Is there a gap in a qubit chain with the moves 010 ↔ 100 and 011 ↔ 110?

Each site of an infinite chain has the states |0⟩, |1⟩, and H = Σhᵢ, where hᵢ acts on 3 consecutive sites as P₁ + P₂ + (1/2)P₃, with orthogonal projectors on
P₁: 2|010⟩ − 3|100⟩
P₂: |011⟩ − |110⟩
P₃: the span of |001⟩, |101⟩, |111⟩
Bound Δ, the infimum of the positive spectrum over all finite defects and domain walls between zero-energy states.

All bounds are rounded outwards (lower ones down, upper ones up). The percentage width comes from the printed bounds, as does the percentage after “at least”, which is rounded down.

The moves conserve the count N(1). Up to period 3, the repeating pattern on which no term acts is 0.

Upper bounds. H maps a finite defect in such patterns only to other shapes and positions of it, and any positive level among these is at least Δ (z is the Bloch phase per step, tried at ±1). A search of hundreds of defects for low levels gave this example:
- …000 1 000… only hops, in steps of 1. On it 26H = 39 − 12z − 12z⁻¹. At z = 1 this is 15/26.

On 4 sites, h₁+h₂ splits the strings on which it acts into connected classes:
0001: 1/2
0010 0100 1000: [[21,−12,0], [−12,26,−12], [0,−12,18]]/26, characteristic polynomial 338x³ − 845x² + 552x − 81, eigenvalues 0.207, 0.752, 1.54
0011 0110 1010 1100: [[26,−13,0,0], [−13,26,0,−13], [0,0,21,−12], [0,−13,−12,31]]/26, characteristic polynomial 208x⁴ − 832x³ + 1092x² − 530x + 75, eigenvalues 0.239, 0.642, 1.27, 1.85
0101 1001 (and 2 more with this spectrum): [[21,−12], [−12,31]]/26, eigenvalues 1/2, 3/2
1111: 1

On 5 sites, h₁+h₂+h₃ has these lowest classes:
00001: 1/2
00010 00100 01000 10000: [[21,−12,0,0], [−12,39,−12,0], [0,−12,26,−12], [0,0,−12,18]]/26, characteristic polynomial 676x⁴ − 2704x³ + 3495x² − 1674x + 243, eigenvalues 0.259, 0.598, 1.19, 1.96
00011 00110 01010 01100 10010 10100 11000: [[26,−13,0,0,0,0,0], [−13,39,0,−13,0,0,0], [0,0,29,−12,−12,0,0], [0,−13,−12,44,0,0,−13], [0,0,−12,0,39,−12,0], [0,0,0,0,−12,39,−12], [0,0,0,−13,0,−12,31]]/26, eigenvalues 0.367, 0.677, 0.944, 1.19, …
00101 01001 10001: [[34,−12,0], [−12,39,−12], [0,−12,31]]/26, characteristic polynomial 676x³ − 2704x² + 3301x − 1221, eigenvalues 0.707, 1.25, 2.04
00111 01101 10101 11001: [[39,−13,0,0], [−13,39,0,−13], [0,0,34,−12], [0,−13,−12,44]]/26, characteristic polynomial 104x⁴ − 624x³ + 1326x² − 1175x + 365, eigenvalues 0.739, 1.14, 1.77, 2.35
01011 01110 10011 10110 11010 11100: [[34,−13,−12,0,0,0], [−13,39,0,0,−13,0], [−12,0,44,−13,0,0], [0,0,−13,39,0,−13], [0,−13,0,0,34,−12], [0,0,0,−13,−12,44]]/26, eigenvalues 1/2, 1 (×2), 2 (×2), 5/2

A short certificate, checked exactly, is M = 0.37{h₁,h₂} + 0.63{h₂,h₃} + {h₁,h₃} + ΣᵢΣ_P aᵢ(P) g(P) Pᵢ ≥ 0, where h = Σg(P) P:
projector | g | a₁, a₂, a₃ | g − Σa
P₁ | 1 | 0.12, 0.5, −0.05 | 0.43
P₂ | 1 | 0.9, 0.28, −0.61 | 0.43
P₃ | 1/2 | −0.14, 0.2, 0.01 | 0.43
The anticommutators have total weight 1 at each distance up to 2, as in H², and farther terms commute and have products ≥ 0. So the translates of M add up to at most H² − 0.43H, and Δ ≥ 0.43.

Lower bounds. Let εₘ be the least nonzero level of m consecutive terms with open ends. Terms more than 2 apart commute, so their products are ≥ 0, and ‖h‖ ≤ 1. Squaring the block and adding its translates, as Knabe did, then gives Δ ≥ (mεₘ − 2²)/(m − 2), which no length below makes positive. More flexibly, a semidefinite program makes Σᵢⱼhᵢhⱼ/(m − |i − j|) − γΣhᵢ/m + Y⊗1 − 1⊗Y ≥ 0 on the block, where Y acts on the excited states of m − 1 terms, within each class of strings that they connect. Over all translates Y cancels and only distant products are missing, so H² ≥ γH and Δ ≥ γ.
m | largest matrix | εₘ ≥ | in the class of | unknowns in Y | γ | seconds
3 | 7 | 0.2588 | 00010 | 27 | 0.556 | 0.04
4 | 13 | 0.2727 | 000010 | 86 | 0.576923 | 0.05
5 | 24 | 0.2760 | 0000010 | – | not run | <0.01
6 | 46 | 0.2767 | 00000010 | – | not run | 0.01
7 | 86 | 0.2768 | 000000010 | – | not run | 0.03
8 | 166 | 0.2768 | 0000000010 | – | not run | 0.06
9 | 314 | 0.2768 | 00000000010 | – | not run | 0.2

What mattered at m = 4. Each version of that inequality is limited by a worst block state (uncertified), whose products at distance 0, 1, … add up to about the best γ, in units of its energy. With Y = 0 it has 37, 56, 7, <1% of its energy on successive terms, whereas Y forces equal shares.
version | % of its energy in the leading parts of h | products by distance | γ
Y = 0 | P₁: 89, P₃: 11 | 0.945, −0.989, 0.189, ≈0 | 0.144
no products beyond distance 2 | P₃: 67, P₁: 33 | 0.667, −0.282, 0.172 | 0.557
full | P₃: 87, P₁: 13 | 0.567, −0.390, 0.400, ≈0 | 0.576923

So 0.576923 ≤ Δ ≤ 15/26, a width of under 0.001% of the upper bound. The level ε₉ ≤ 0.2769, with 35, 52, 11, 2, <1, <1, ≈0, ≈0, ≈0% of its energy on successive terms, lies at least 52% below Δ: the ends put it inside the bulk gap.